Certifying the spin gap of a 12-site piece of the triangular lattice in the Hubbard model

The sites, with one orbital each, lie on a triangular grid:

   1   2   3   4   5
 6       7       8   9
  10  11
        12

The 15 nearest-neighbour bonds are 1–2–3–4–5, 8–9, 10–11–12, 1–6, 2–7, 3–7, 4–8, 5–8, 5–9, 6–10 and 7–11. The Hamiltonian is H = −t Σ hᵢⱼ + U Σ nᵢ↑nᵢ↓, where hᵢⱼ = Σσ (c†ᵢσ cⱼσ + h.c.) hops along a bond. Here t = 1 and U = 3, so energies are in units of t.

For 14 electrons in this finite lattice model, E(S) is the lowest energy with total spin S. Which spin lies lowest, and by how much?

Bounds are rounded outwards (lower ones down, upper ones up). Gaps and ratios come from the rounded numbers.

The one-electron levels are −2.765, −2.369, −1.526, −1.239, −0.326, 0, 0.788, 1 (twice), 1.375, 1.955 and 2.107, so 14 free electrons close a shell below a gap of 0.212. The table has the first four of the six possible spins.

S | multiplets | free electrons | E(S) ≤ (Lanczos vector)
0 | 169,884 | −14.87 | −4.179
1 | 283,140 | −14.66 | −4.244
2 | 141,570 | −13.66 | −3.848
3 | 30,030 | −11.96 | −2.899

The trial states suggest Δ = E(0) − E(1) ≈ 0.065, but a positive lower bound on Δ needs a lower bound on E(0) above −4.244. We minimize ⟨H⟩ over moments for which ⟨A†B⟩ is a positive semidefinite matrix, and verify the dual solution in interval arithmetic. The sector enters as ⟨A†Z⟩ = 0 for Z = Σnᵢ − 14 and the total Sᶻ − S and S⁺, which annihilate a multiplet's top state. Moments are averaged over the symmetry (5↔8). Rung 0 draws A and B from 1, cᵢσ, nᵢ, nᵢ↑nᵢ↓, cᵢ↑cᵢ↓ and the spins Sᵢ, and each later rung adds a family, all together with adjoints, spin-rotated images and i ↔ j.

rung | added | moments | seconds | E(0) ≥ | E(1) ≥ | Δ ≥ | Δ ≤
0 | – | 413 and 758 | 0.4 | −8.725 | −8.661 | −4.481 | 4.482
1 | nᵢ↓cᵢ↑ on the 12 sites | 580 and 1092 | 0.7 | −5.656 | −5.462 | −1.412 | 1.283
2 | Sᶻᵢcⱼ↑ + S⁻ᵢcⱼ↓ on the 15 bonds | 1311 and 2613 | 9.4 | −4.785 | −4.734 | −0.541 | 0.555

No rung proves Δ > 0: the last leaves 0.606 between the bounds on E(0), which is 9.3 times the expected gap. The differences of each rung's two lower bounds, −0.194 and −0.051 from rung 1 on, are only estimates, and rungs 1 and 2 have the sign opposite to the trial states'.

Fixing Sᶻ = 0 alone could never prove this order, since the triplet has such a component too. At rung 1 the bound with no condition on the spin is −5.656, against −5.656 for S = 0.

Some uncertified moments at rung 2, beside the symmetry-averaged trial states', are:

moment | S = 0, optimum | S = 0, trial | S = 1, optimum | S = 1, trial
⟨Sᶻ₁⟩ | 0.000 | 0.000 | 0.003 | −0.009
⟨Sᶻ₂⟩ | 0.000 | 0.000 | 0.059 | −0.002
⟨Sᶻ₃⟩ | 0.000 | 0.000 | 0.068 | 0.167
⟨Sᶻ₄⟩ | 0.000 | 0.000 | −0.016 | −0.051
⟨Sᶻ₅⟩ | 0.000 | 0.000 | 0.259 | 0.291
⟨Sᶻ₆⟩ | 0.000 | 0.000 | 0.046 | 0.012
⟨Sᶻ₇⟩ | 0.000 | 0.000 | 0.092 | 0.039
⟨Sᶻ₉⟩ | 0.000 | 0.000 | 0.072 | 0.189
⟨h₁₂⟩ | 1.136 | 1.216 | 1.130 | 1.200
⟨h₁₆⟩ | 1.052 | 0.927 | 1.057 | 0.967
⟨h₂₃⟩ | 0.717 | 0.649 | 0.714 | 0.608
⟨h₂₇⟩ | 0.779 | 0.998 | 0.765 | 1.038
⟨h₃₄⟩ | 1.103 | 0.934 | 1.092 | 1.107
⟨h₃₇⟩ | 0.704 | 0.590 | 0.708 | 0.608
⟨h₄₅⟩ | 0.754 | 0.805 | 0.758 | 0.725
⟨h₅₈⟩ | 0.397 | 0.364 | 0.378 | 0.418
electrons per orbital at 0.000 | 1.756 | 1.836 | 1.692 | 1.827
electrons per orbital at 0.788 | 0.764 | 1.007 | 0.786 | 0.973
electrons per orbital at 1.000 | 0.747 | 0.587 | 0.771 | 0.582
electrons per orbital at 1.375 | 0.209 | 0.167 | 0.210 | 0.224

For other values of U the first rungs give these lower bounds on Δ.

U | E(1) ≤ | E(0) ≤ | difference | rung 1 | rung 2
−8 | −55.509 | −60.342 | −4.833 | −6.199 | −5.935
−2 | −23.606 | −24.365 | −0.759 | −1.482 | −1.253
1 | −10.852 | −10.804 | 0.048 | −0.476 | −0.155
2 | −7.389 | −7.325 | 0.064 | −0.948 | −0.345
4 | −1.369 | −1.306 | 0.063 | −1.802 | −0.702
8 | 8.531 | 8.595 | 0.064 | −2.642 | −1.001
16 | 25.731 | 25.806 | 0.075 | −3.090 | −1.101